The Hartree–Fock weight in HOAu, from energy moments

HOAu lies in the yz plane, with z pointing from O to Au and H on the +y side. It has O–H = 0.97 Å, O–Au = 1.97 Å and ∠HOAu = 104°. Ĥ is the Coulomb Hamiltonian of 6 electrons (22 more are frozen) in 9 orbitals: 9a′² 4a″² 10a′² of Hartree–Fock (RHF) in def2-TZVP (whose core potential replaces a further 60 electrons, not counted in the labels), and the span of their 6 most occupied MP2 natural virtuals. Its rounded integrals define a finite-basis problem, not the continuum one. Energies are in mEh, with totals counted from E(RHF) = −210.222 Eh. The Fock levels are 9a′ −465, 4a″ −409, 10a′ −378, 11a′ 308, 12a′ 641, 5a″ 688, 13a′ 1230, 6a″ 1297 and 14a′ 1303. Percentages are uncertified weights of vectors in excitations i → a of the RHF determinant (only the largest are listed).

ψ is the lowest of 1292 ¹A′ states (in Cs), with energy E₀. Bound w = |⟨Φ|ψ⟩|², for the RHF determinant Φ, from its Lanczos coefficients a_k (diagonal) and b_k, which encode its energy moments, and a sharp floor under the second level. Bounds are rounded outwards. Widths are taken from the printed bounds; other table entries, intermediate steps and diagnostics use unrounded values.

As exceptions, (V/D)², the share of the variance and the share of the slack come from the printed numbers.

The second ¹A′ level (85% 10a′ → 11a′), rounded down, is β = 376. A verified Cholesky factorization of Ĥ − β plus a rank-one term proves that only ψ lies below it (this step needs the whole matrix, and is not timed below). So w is Φ's whole weight below 376. These are the heaviest excitations in ψ, each with the norm V and mean energy D of its part of ĤΦ, and the first-order weight (V/D)² (all uncertified):
excitation | coupling V | energy D | (V/D)² | weight in ψ
10a′² → 11a′² | 71 | 769 | 0.0085 | 0.0056
4a″ 10a′ → 11a′ 5a″ | 94 | 1263 | 0.0055 | 0.0037
4a″² → 5a″² | 73 | 1593 | 0.0021 | 0.0016
9a′ 10a′ → 11a′ 12a′ | 57 | 1264 | 0.0020 | 0.0012
9a′ 4a″ → 12a′ 5a″ | 69 | 1645 | 0.0018 | 0.0011

Their V² make up 32% of the variance, b₁² = 290.81². With a₁ = 0, Cantelli's inequality gives w ≥ 376²/(376² + 290.81²) ≈ 0.625. Next, a₂ = 2241.57, so the Ritz values are 1120.785 ∓ √(1120.785² + 290.81²) = −37.11 and 2278.68. As E₀ is below the first, averaging (Ĥ − 2278.68)² in Φ gives w ≤ (290.81² + 2278.68²)/2315.79² ≈ 0.984 (Gauss). For the other side, the pivots of the Lanczos matrix minus β start from d₁ = −376, with d₂ = 2241.57 − 376 + 290.81²/376 = 2090.5. Closing the chain with a* = β + b₂²/d₂ = 376 + 712.92²/2090.5 = 619.1 makes β an eigenvalue, with the levels −54.8, 376 and 2539.5 (Gauss–Radau) and the lowest eigenvector (1, −0.1886, 0.1995). No spectrum with these moments has less weight below β (Chebyshev–Markov–Stieltjes), so w ≥ 1/(1 + 0.1886² + 0.1995²) ≈ 0.929.

Repeating this for 9 steps (8 ms to find a_k and b_k), the lowest levels also enclose E₀ (Lehmann, Ritz). The last column uses the uncertified w = 0.97645:
k | a_k | b_k | d_k | a* | E₀ ≥ | E₀ ≤ | w ≥ | w ≤ | width/(1 − w)
1 | 0 | 291 | −376 | 151 | −225.0 | 0 | 0.625 | 1 | 16
2 | 2242 | 713 | 2090 | 619 | −54.9 | −37.1 | 0.929 | 0.984 | 2.3
3 | 2589 | 1330 | 1970 | 1274 | −44.7 | −40.4 | 0.963 | 0.980 | 0.72
4 | 3643 | 1534 | 2368 | 1369 | −42.5 | −41.3 | 0.9726 | 0.9779 | 0.23
5 | 3387 | 1766 | 2018 | 1921 | −41.97 | −41.57 | 0.9748 | 0.9771 | 0.098
6 | 4519 | 1859 | 2598 | 1707 | −41.80 | −41.66 | 0.97583 | 0.97666 | 0.035
7 | 4827 | 2239 | 3120 | 1983 | −41.733 | −41.689 | 0.97622 | 0.97654 | 0.014
8 | 4675 | 1993 | 2693 | 1850 | −41.713 | −41.698 | 0.97636 | 0.97649 | 0.0055
9 | 4906 | 2016 | 3056 | 1706 | −41.7057 | −41.7012 | 0.976426 | 0.976467 | 0.0017

At k = 3, 79% of the slack is in the lower bound, whose spectrum puts 0.021 at 376. The true second level has 9.2×10⁻⁵, and the heaviest excited levels have 0.0029 at 727 (52% 10a′² → 11a′²), 0.0017 at 1213 (29% 4a″ 10a′ → 11a′ 5a″) and 0.0019 at 1699 (26% 9a′ 4a″ → 12a′ 5a″), uncertified. Lowering β to 167 or 42 would leave w ≥ 0.926 or 0.743. Knowing E₀ = −41.70 would give Eckart's w ≥ 376/417.70 ≈ 0.900, and Gordon's w ≤ 1/(1 + (41.70/290.81)²) ≈ 0.980, and then [0.9693, 0.9774] at k = 2, [0.9747, 0.9768] at k = 3 and [0.97595, 0.97653] at k = 4.

Varying ∠HOAu, with new orbitals each time:
∠HOAu | b₁ | a₂ | b₂ | β | w ≥ (Cantelli) | w at k = 2 | w later | heaviest excitation
90° | 289 | 2247 | 730 | 373 | 0.624 | [0.927, 0.985] | [0.9746, 0.9770] at k = 5 | 0.59% 10a′² → 11a′²
104° | 291 | 2242 | 713 | 376 | 0.625 | [0.929, 0.984] | [0.9748, 0.9771] at k = 5 | 0.56% 10a′² → 11a′²
120° | 301 | 2255 | 691 | 368 | 0.599 | [0.927, 0.984] | [0.9741, 0.9765] at k = 5 | 0.51% 10a′² → 11a′²
140° | 329 | 2419 | 729 | 345 | 0.523 | [0.914, 0.983] | [0.9735, 0.9763] at k = 5 | 0.39% 10a′² → 11a′²
160° | 395 | 3073 | 1181 | 346 | 0.433 | [0.853, 0.985] | [0.9732, 0.9762] at k = 5 | 0.47% 4a″ 10a′ → 5a″ 12a′